Casimir bounds for Mn₁₀ as a 10-site fragment of the honeycomb lattice

Sites 1, 2, 3, 4, 8, 9 are Mn³⁺ (s = 2); sites 5, 6, 7, 10 are Mn²⁺ (s = 5/2). H = Σ J Sᵢ·Sⱼ over 10 bonds (model values, cm⁻¹):
J = 20 on 1–2, 1–3, 2–4
J = 6 on 5–6
J = −4 on 3–5, 4–6
J = 2 on 5–8, 6–9, 7–8, 9–10
Bound E₀, the lowest of its 2.0×10⁷ energies, by splitting H into solvable pieces.

Bounds, including those in the coupled state's steps, are rounded outwards (lower ones down, upper ones up). Gaps, the slack and its shares come from the printed numbers.

If H is a sum of pieces, E₀ is at least the sum of their lowest eigenvalues. S(A) sums the spins on the sites A, so S(A)² = Σ s(s+1) + 2Σ Sᵢ·Sⱼ. Two such spins of sizes a and b, coupled to c (written a ⊗ b → c), have S(A)·S(B) = [c(c+1) − a(a+1) − b(b+1)]/2. Images are under (1 2)(3 4)(5 6)(7 10)(8 9).

Minimizing each bond, E₀ ≥ −3×20×2×(2 + 1) − 2×4×2×(5/2) − 6×(5/2)×(5/2 + 1) − 4×2×2×(5/2 + 1) = −508.5. That would need S₁·S(2,3) = −2×6 = −12, below its minimum −10.

A star is a site with some of its neighbours. A linear program shares the couplings among stars:
  10 S₁·S(2,3) ≥ −10×2×(4 + 1) = −100; likewise S₂·S(1,4)
  2 S₈·S(5,7) ≥ −2×2×(5 + 1) = −24; likewise S₉·S(6,10)
  10 S₁·S₃ ≥ −10×2×(2 + 1) = −60; likewise S₂·S₄
  −4 S₃·S₅ ≥ −4×2×(5/2) = −20; likewise S₄·S₆
  6 S₅·S₆ ≥ −6×(5/2)×(5/2 + 1) = −52.5
Pairs in several pieces get their full J: 2×10 = 20 on 1–2, 1–3 (and pairs equivalent by symmetry). So E₀ ≥ −2×100 − 2×24 − 2×60 − 2×20 − 52.5 = −460.5.

Any state's mean energy bounds E₀ from above. A collinear state with 2, 3, 5, 7, 9 down satisfies every bond and gives −3×80 − 37.5 − 2×20 − 4×10 = −357.5. In a coupled state Sᵢ acts as gᵢS(A) (projection theorem), with g = 1 at first. Joining A to B adds the energy K times the product S(A)·S(B), where K = Σ J gᵢgⱼ over the bonds between them:
  Align S(1,4) to 4: g = 1/2.
  Align S(6,8) to 9/2: g = 4/9 for s = 2 and 5/9 for s = 5/2.
  Align S(7,9) to 9/2: g = 4/9 for s = 2 and 5/9 for s = 5/2.
  S₅ with S(6,8), 5/2 ⊗ 9/2 → 2: product (6 − 8.75 − 24.75)/2 = −13.75, K = 6×(5/9) + 2×(4/9) = 38/9, energy −1045/18; g scales by (8.75 − 13.75)/6 = −5/6 and 11/6.
  S(1,4) with S₂, 4 ⊗ 2 → 2: product (6 − 20 − 6)/2 = −10, K = 2×20×(1/2) = 20, energy −200; g scales by (20 − 10)/6 = 5/3 and −2/3.
  S(7,9) with S₁₀, 9/2 ⊗ 5/2 → 2: product (6 − 24.75 − 8.75)/2 = −13.75, K = 2×(4/9) = 8/9, energy −110/9; g scales by (24.75 − 13.75)/6 = 11/6 and −5/6.
  S₃ with S(7,9,10), 2 ⊗ 2 → 4: product (20 − 6 − 6)/2 = 4, K = 0, energy 0; g scales by 1/2 and 1/2.
  S(1,2,4) with S(5,6,8), 2 ⊗ 2 → 4: product (20 − 6 − 6)/2 = 4, K = −4×(5/6)×(55/54) = −275/81, energy −1100/81; g scales by 1/2 and 1/2.
  S(1,2,4,5,6,8) with S(3,7,9,10), 4 ⊗ 4 → 0: product (0 − 20 − 20)/2 = −20, K = 20×(5/12)×(1/2) − 4×(−5/12)×(1/2) + 2×2×(11/27)×(55/108) = 4250/729, energy < −116.598.
So E₀ ≤ −1045/18 − 200 − 110/9 − 1100/81 − 116.598 < −400.45, with S = 0.

method | certified E₀ | relative gap to −424.72
10 bonds | ≥ −508.50 | 20%
+ 14 stars | ≥ −460.50 | 8.4%
+ mixtures of S(A)², S(B)², S(A)·S(B) (1 s) | ≥ −460.50 | 8.4%
SDP, ⟨O†O⟩ ≥ 0 for O linear in the spins (25 moments, <0.1 s) | ≥ −528.44 | 24%
SDP, O quadratic (560 moments, 0.3 s) | ≥ −426.12 | 0.33%
collinear | ≤ −357.50 | 16%
coupled | ≤ −400.45 | 5.7%
matrix-product state (80 multiplets kept, S = 0, 1 s) | ≤ −424.72 | 0

Uncertified ⟨Sᵢ·Sⱼ⟩, averaged over images, in the matrix-product state (coupled state in brackets): −4.58 (−5.00) on 1–2, −5.18 (−4.58) on 1–3, 4.25 (3.78) on 3–5, −7.77 (−7.64) on 5–6, −4.91 (−5.13) on 5–8, −6.46 (−5.13) on 7–8. The last split's slack, −424.72 + 460.5 = 35.78, divides among its pieces by how far their means in that state (from unrounded correlations) exceed their minima:
piece | mean | minimum | share with images
10 S₁·S₃ | −51.8 | −60 | 46%
−4 S₃·S₅ | −17.0 | −20 | 17%
6 S₅·S₆ | −46.6 | −52.5 | 16%
10 S₁·S(2,3) | −97.54 | −100 | 14%
2 S₈·S(5,7) | −22.74 | −24 | 7%